Bounds on the magnetization of the t–J model on a chain with hexagons and four sites per cell at n = 1/2

Spin-½ electrons move on an infinite one-dimensional lattice with sites A, B, C and D in each cell, and the operators c are projected so that no site is doubly occupied. Each cell's bonds, with the far end's cell offset in brackets, are of three types:
  α: A–D, B–C
  β: C–D, A–B(1)
  γ: B–C(1), D–A(1)
Each site has three bonds.

  H = Σ_bonds [−t T_ij + J(S_i·S_j − (1/4) n_i n_j)],

with T_ij = Σ_σ (c†_iσ c_jσ + h.c.), n_i = n_i↑ + n_i↓ and S_i the spin at i. Here t = 1 and J = 0.5. There are n = 1/2 electrons per site, or 2 per cell. Let m be twice the total Sᶻ per site, and e(m) the lowest energy per site at that m. How large can m be in a ground state, with and without a field term −b m?

Bounds are rounded outwards (lower ones down, upper ones up), and the lines' intercepts down. Percentages come from the printed numbers.

Lower bounds come from Anderson's argument. In a symmetry-averaged state equivalent terms have equal means, so one cell of H − μ Σ n_i − 2bSᶻ has the same mean as any cluster operator h with the same total coefficient for each type of term. That mean is at least the lowest level of h over all particle numbers. All sites are equivalent. The coefficients are optimized on the sites A0 B0 C0 D0 A1, and then on A0 B0 C0 D0 A1 B1 C1 D1 C2, in 5 s a point. Sites are named by position, so B1 is site B of cell 1. Upper bounds are from matrix-product states of bond dimension up to 56. The gap between the two is given relative to the energy 0.771 that the lowest trial state gains over uncorrelated sites, filled at random. These have energy −0.047.

At m = 1/8, with sites numbered from 1 as listed, the coefficients on five sites, at μ = −0.48 and b = 0.31, round to
  h = −1.39 T_14 − 0.61 T_23 − 2 T_34 − 2 T_45 + 0.44 S_1·S_4 + 0.56 S_2·S_3 + S_3·S_4 + S_4·S_5 + 0.05 n_1 n_4 − 0.3 n_2 n_3 − 0.25 n_3 n_4 − 0.25 n_4 n_5 + 0.05 n_1 + 0.2 n_2 + 0.62 n_3 + 0.78 n_4 + 0.27 n_5 − 0.49 Sᶻ_1 + 0.05 Sᶻ_2 − 0.76 Sᶻ_3 − 0.67 Sᶻ_4 − 0.61 Sᶻ_5.
With 0, 1, 2, … electrons the lowest levels are about 0.00, −2.94, −3.341, −3.347, −3.19, −0.70. The proved minimum gives e ≥ [−3.3466 − 0.48 × 2 + 0.31 × 0.5]/4 ≥ −1.038.

At m = 3/8, the coefficients on five sites, at μ = −0.55 and b = 0.5, round to
  h = −1.84 T_14 − 0.16 T_23 − 2 T_34 − 2 T_45 + 0.94 S_1·S_4 + 0.06 S_2·S_3 + S_3·S_4 + S_4·S_5 + 0.15 n_1 n_4 − 0.4 n_2 n_3 − 0.25 n_3 n_4 − 0.25 n_4 n_5 + 0.25 n_1 + 0.21 n_2 + 0.68 n_3 + 0.61 n_4 + 0.45 n_5 − 0.88 Sᶻ_1 − 0.04 Sᶻ_2 − 0.94 Sᶻ_3 − 1.24 Sᶻ_4 − 0.9 Sᶻ_5.
The levels are about 0.00, −3.376, −3.381, −3.378, −3.369, −0.62. The proved minimum gives e ≥ [−3.3807 − 0.55 × 2 + 0.5 × 1.5]/4 ≥ −0.933. A separate certificate, not shown, has less rounded coefficients, and its own minimum over all particle numbers gives −0.932.

The table's other lower bounds, including all those on 9 sites, come from separate certificates that are not shown. Unless stated otherwise, what follows uses the better lower bound in each row. Full polarization is m = 1/2. Each certificate holds at every m, as a line of slope b below e(m).
m | lower bound, 5 sites | lower bound, 9 sites | upper bound | gap | the better bound's line
0 | −1.055 | −0.926 | −0.818 | 14% | −0.926
1/8 | −1.038 | −0.926 | −0.814 | 15% | −0.927 + 0.002m
1/6 | −1.024 | −0.926 | −0.813 | 15% | −0.928 + 0.012m
1/4 | −0.991 | −0.924 | −0.814 | 14% | −0.938 + 0.054m
1/3 | −0.953 | −0.912 | −0.815 | 13% | −0.99 + 0.233m
3/8 | −0.932 | −0.901 | −0.811 | 12% | −1.014 + 0.299m
1/2 | −0.867 | −0.851 | −0.799 | 6.7% | –
At full polarization any large enough b will do, so no line is listed.

Without a field, no line may lie above a trial energy at the ground state's m. Here the state with m = 0 reaches −0.818, and the table's lines give no useful limit on m. By convexity and spin reversal e(0) is the minimum, so full polarization costs at most −0.799 + 0.926 = 0.127 per site. These bounds do not show that it costs anything.

Convexity also brackets the field that holds a given m between chords (lower limits under 0.01 are left out):
  m = 1/8: b ≤ (−0.799 + 0.926)/0.375 ≤ 0.34
  m = 1/6: b ≤ (−0.799 + 0.926)/(1/3) ≤ 0.39
  m = 1/4: b ≤ (−0.799 + 0.924)/0.25 ≤ 0.50
  m = 1/3: b ≤ (−0.799 + 0.912)/(1/6) ≤ 0.68
  m = 3/8: b ≤ (−0.799 + 0.901)/0.125 ≤ 0.82